Density-matrix bounds for difluoroacetylene (FCCF) as F1–C1–C2 bends, (4e, 4o)

The model geometry is linear, with these bond lengths in Å: C1–F1, C2–F2 1.28; C1–C2 1.20. From there the angle F1–C1–C2 is set to θ = 90°, 105°, 120°, 135°, 150°, 165° and 180°, the two arms turning rigidly. At each point H is the Coulomb Hamiltonian of 4 electrons in the 4 natural orbitals of a ¹A′ CASSCF/def2-SVP solution, with 13 inner orbitals (11 a′, 2 a″) kept full. This finite model is defined by its integrals in double precision, and its lower bounds say nothing about the continuum.

Orbitals at 165° (Cs labels; main atomic weights):
1 (a″): π(C1–C2); C2 2p 48%, C1 2p 48%
2 (a′): in-plane π(C1–C2); C 2p 90%
3 (a′): in-plane π*(C1–C2); C2 2p 44%, C1 2p 37%
4 (a″): π*(C1–C2); C1 2p 47%, C2 2p 47%

E(θ) is H's lowest singlet eigenvalue, in millihartree (mEh) from −274.237 hartree. The correlation energy will mean its depth below the restricted Hartree–Fock solution of H that is reached from Φ, the closed-shell determinant of these orbitals with most weight in that state. How do the lower bounds hold up along this path, and do MP2 or coupled cluster fall below them?

Energy bounds are rounded outwards (lower ones down, upper ones up), and MP2, CCSD and CCSD(T) energies towards E. The bounds' gaps, and the percentages that follow, come from the printed numbers.

⟨H⟩ is linear in the one- and two-electron density matrices (the moments), so its minimum under conditions that every state obeys is a lower bound, here certified in interval arithmetic. The minimizing moments are called the optimum. With annihilators a, occupations n = a†a and their total N, ⟨B†B⟩ ≥ 0 for any linear combination B of monomials aa (D), a†a† (Q) or a†a (G). For aaa (T1) or a†aa (T2), the three-electron terms cancel in ⟨B†B + BB†⟩ ≥ 0. The moments are spin-invariant, and obey the sum rules ⟨X(N − 4)⟩ = ⟨XS_z⟩ = 0 for X = 1 or a†a.

Full CI gives the trial state Ψ (¹A′), which is numerically exact, so the gaps below are the lower bounds' own slack.
θ | natural occupations | weight of Φ | correlation energy | E ≤
90° | 1.94 1.92 0.07 0.07 | 0.93 | 63.1 | 89.475
105° | 1.93 1.87 0.12 0.07 | 0.91 | 82.8 | 21.610
120° | 1.94 1.88 0.12 0.06 | 0.91 | 85.4 | −23.769
135° | 1.94 1.90 0.10 0.06 | 0.92 | 82.2 | −50.826
150° | 1.94 1.92 0.08 0.06 | 0.94 | 77.3 | −65.717
165° | 1.95 1.94 0.06 0.05 | 0.94 | 72.5 | −72.074
180° | 1.95 1.95 0.05 0.05 | 0.95 | 69.0 | −72.482

Lower bounds, with each gap as a share of the correlation energy:
θ | DQ | DQG | DQG+T1 | DQG+T1+T2
90° | −90.1 (285%) | 85.79 (5.8%) | 88.317 (1.8%) | 89.221 (0.40%)
105° | −194 (260%) | 16.91 (5.7%) | 20.005 (1.9%) | 21.130 (0.58%)
120° | −238 (251%) | −27.72 (4.6%) | −25.430 (1.9%) | −24.345 (0.67%)
135° | −257 (251%) | −53.99 (3.8%) | −52.436 (2.0%) | −51.440 (0.75%)
150° | −260.1 (251%) | −68.33 (3.4%) | −67.208 (1.9%) | −66.319 (0.78%)
165° | −256.5 (254%) | −74.29 (3.1%) | −73.458 (1.9%) | −72.644 (0.79%)
180° | −256.9 (267%) | −74.467 (2.9%) | −73.958 (2.1%) | −73.051 (0.82%)
mean seconds | 0.03 | 0.07 | 0.08 | 0.2

Next is the DQG optimum, uncertified. An eigenvalue is the least value of a condition's mean square over B with coefficients of norm 1 (– if above −10⁻⁵).
θ | DQG gap | largest difference from Ψ's occupations | T1 eigenvalue | T2 eigenvalue | gap closed by T1
90° | 3.685 | 0.011 | −0.011 | −0.016 | 69%
105° | 4.70 | 0.011 | −0.012 | −0.018 | 66%
120° | 3.951 | 0.010 | −0.010 | −0.014 | 58%
135° | 3.164 | 0.0078 | −0.0050 | −0.0083 | 49%
150° | 2.613 | 0.0062 | −0.0022 | −0.0041 | 43%
165° | 2.216 | 0.0048 | −0.0013 | −0.0026 | 38%
180° | 1.985 | 0.0041 | −0.00089 | −0.0017 | 26%

At 90°, Ψ has the leading weights |2200⟩ 0.934, |1111⟩ 0.023, |2020⟩ 0.020 (digits are occupations of that point's natural orbitals, in order). The DQG optimum violates T1, for example on orbitals 1 [π(C1–C2)], 2 [on C1], 3 [mixed] and 4 [π*(C1–C2)]. Take B₁ = a₃↓a₃↑a₁↑ and B₂ = a₄↑a₃↑a₂↓ (braces are anticommutators).
rounded mean of | Ψ | DQG
{B₁†, B₁} = n₁↑n₃↑n₃↓ + (1−n₁↑)(1−n₃↑)(1−n₃↓) = 1 − n₁↑ − n₃↑ − n₃↓ + n₁↑n₃↑ + n₁↑n₃↓ + n₃↑n₃↓ | 0.036 | 0.042
{B₂†, B₂} = n₂↓n₃↑n₄↑ + (1−n₂↓)(1−n₃↑)(1−n₄↑) | 0.004 | 0.000
{B₁†, B₂} = [n₃↑ + (1−n₃↑)]a†₁↑a†₃↓a₄↑a₂↓ = a†₁↑a†₃↓a₄↑a₂↓ | −0.012 | −0.016
In the last column B₂ has a mean square of about zero, which by Cauchy–Schwarz leaves no room for such a cross term. For B = B₁ + 2B₂, ⟨B†B + BB†⟩ = 0.042 + 4×0.000 − 4×0.016 = −0.022, against 0.004 in Ψ. Alone, this 2×2 block gives E ≥ 86.93, closing 31% of the gap.

At 105°, where the DQG gap is largest in mEh, Ψ has the leading weights |2200⟩ 0.907, |2020⟩ 0.044, |1111⟩ 0.027. The DQG optimum violates T1, for example on orbitals 1 [π(C1–C2)], 2 [mixed], 3 [in-plane π*(C1–C2, C2–F2)] and 4 [π*(C1–C2)]. Take B₁ = a₃↓a₃↑a₁↑ and B₂ = a₄↑a₃↑a₂↓.
rounded mean of | Ψ | DQG
{B₁†, B₁} = n₁↑n₃↑n₃↓ + (1−n₁↑)(1−n₃↑)(1−n₃↓) = 1 − n₁↑ − n₃↑ − n₃↓ + n₁↑n₃↑ + n₁↑n₃↓ + n₃↑n₃↓ | 0.060 | 0.066
{B₂†, B₂} = n₂↓n₃↑n₄↑ + (1−n₂↓)(1−n₃↑)(1−n₄↑) | 0.004 | −0.002
{B₁†, B₂} = [n₃↑ + (1−n₃↑)]a†₁↑a†₃↓a₄↑a₂↓ = a†₁↑a†₃↓a₄↑a₂↓ | 0.014 | 0.019
The last column's −0.002 for B₂ is already impossible, and the cross term makes it worse. For B = B₁ − 3B₂, ⟨B†B + BB†⟩ = 0.066 − 9×0.002 − 6×0.019 = −0.066, against 0.012 in Ψ. Alone, this 2×2 block gives E ≥ 18.52, closing 34% of the gap.

At 165°, Ψ has the leading weights |2200⟩ 0.943, |1111⟩ 0.020, |2020⟩ 0.019. The DQG optimum violates T2, for example on orbitals 1 [π(C1–C2)], 2 [in-plane π(C1–C2)], 3 [in-plane π*(C1–C2)] and 4 [π*(C1–C2)]. Take B₁ = a†₄↓a₃↓a₃↑ and B₂ = a†₁↓a₃↓a₂↑.
rounded mean of | Ψ | DQG
{B₁†, B₁} = n₃↑n₃↓(1−n₄↓) + (1−n₃↑)(1−n₃↓)n₄↓ = n₄↓ + n₃↑n₃↓ − n₃↑n₄↓ − n₃↓n₄↓ | 0.0352 | 0.0381
{B₂†, B₂} = (1−n₁↓)n₂↑n₃↓ + n₁↓(1−n₂↑)(1−n₃↓) | 0.0056 | 0.0041
{B₁†, B₂} = [n₃↓ + (1−n₃↓)]a†₁↓a†₃↑a₄↓a₂↑ = a†₁↓a†₃↑a₄↓a₂↑ | 0.0128 | 0.0140
In the last column the cross term's size exceeds the Cauchy–Schwarz limit √(0.0381×0.0041) = 0.0125. For B = B₁ − 3B₂, ⟨B†B + BB†⟩ = 0.0381 + 9×0.0041 − 6×0.0140 = −0.0090, against 0.0088 in Ψ. Alone, this 2×2 block gives E ≥ −74.19, closing 4.5% of the gap.

That optimum also violates T1, for example on orbitals 2 [in-plane π(C1–C2)], 3 [in-plane π*(C1–C2)] and 4 [π*(C1–C2)]. Take B₁ = a₄↑a₃↑a₂↓ and B₂ = a₄↓a₃↑a₂↑.
rounded mean of | Ψ | DQG
{B₁†, B₁} = n₂↓n₃↑n₄↑ + (1−n₂↓)(1−n₃↑)(1−n₄↑) = 1 − n₂↓ − n₃↑ − n₄↑ + n₂↓n₃↑ + n₂↓n₄↑ + n₃↑n₄↑ | 0.0048 | 0.0041
{B₂†, B₂} = n₂↑n₃↑n₄↓ + (1−n₂↑)(1−n₃↑)(1−n₄↓) | 0.0021 | 0.0026
{B₁†, B₂} = [n₃↑ + (1−n₃↑)]a†₂↓a†₄↑a₄↓a₂↑ = a†₂↓a†₄↑a₄↓a₂↑ | 0.0032 | 0.0042
For B = B₁ − B₂, the last column gives ⟨B†B + BB†⟩ = 0.0041 + 0.0026 − 2×0.0042 = −0.0017, against 0.0005 in Ψ. Alone, this 2×2 block gives E ≥ −74.26, closing 1.4% of the gap.

MP2, CCSD (iterated from the CISD amplitudes) and CCSD(T) are floating-point values for the same H, on the restricted Hartree–Fock solution that Φ relaxes to.
θ | HOMO–LUMO gap (hartree) | MP2 | CCSD | CCSD(T)
90° | 0.68 | 111.7 | 91.7 | 90.30
105° | 0.59 | 48.1 | 24.5 | 22.65
120° | 0.61 | −2.0 | −22.06 | −22.80
135° | 0.65 | −32.9 | −49.78 | −49.97
150° | 0.71 | −50.1 | −64.98 | −65.01
165° | 0.77 | −58.1 | −71.48 | −71.48
180° | 0.80 | −60.9 | −71.89 | −71.89
All the values shown lie above the upper bounds, and so above E.

One point's lower bound and another's upper bound enclose E(90°) − E(180°), which the trial energies put at 161.957.
conditions | at least | at most | width over that
DQG | 85.79 − (−72.482) = 158.272 | 89.475 − (−74.467) = 163.942 | 3.5%
DQG+T1 | 88.317 − (−72.482) = 160.799 | 89.475 − (−73.958) = 163.433 | 1.6%
DQG+T1+T2 | 89.221 − (−72.482) = 161.703 | 89.475 − (−73.051) = 162.526 | 0.51%
Even the last rung cannot show that 180° is lower than 165°.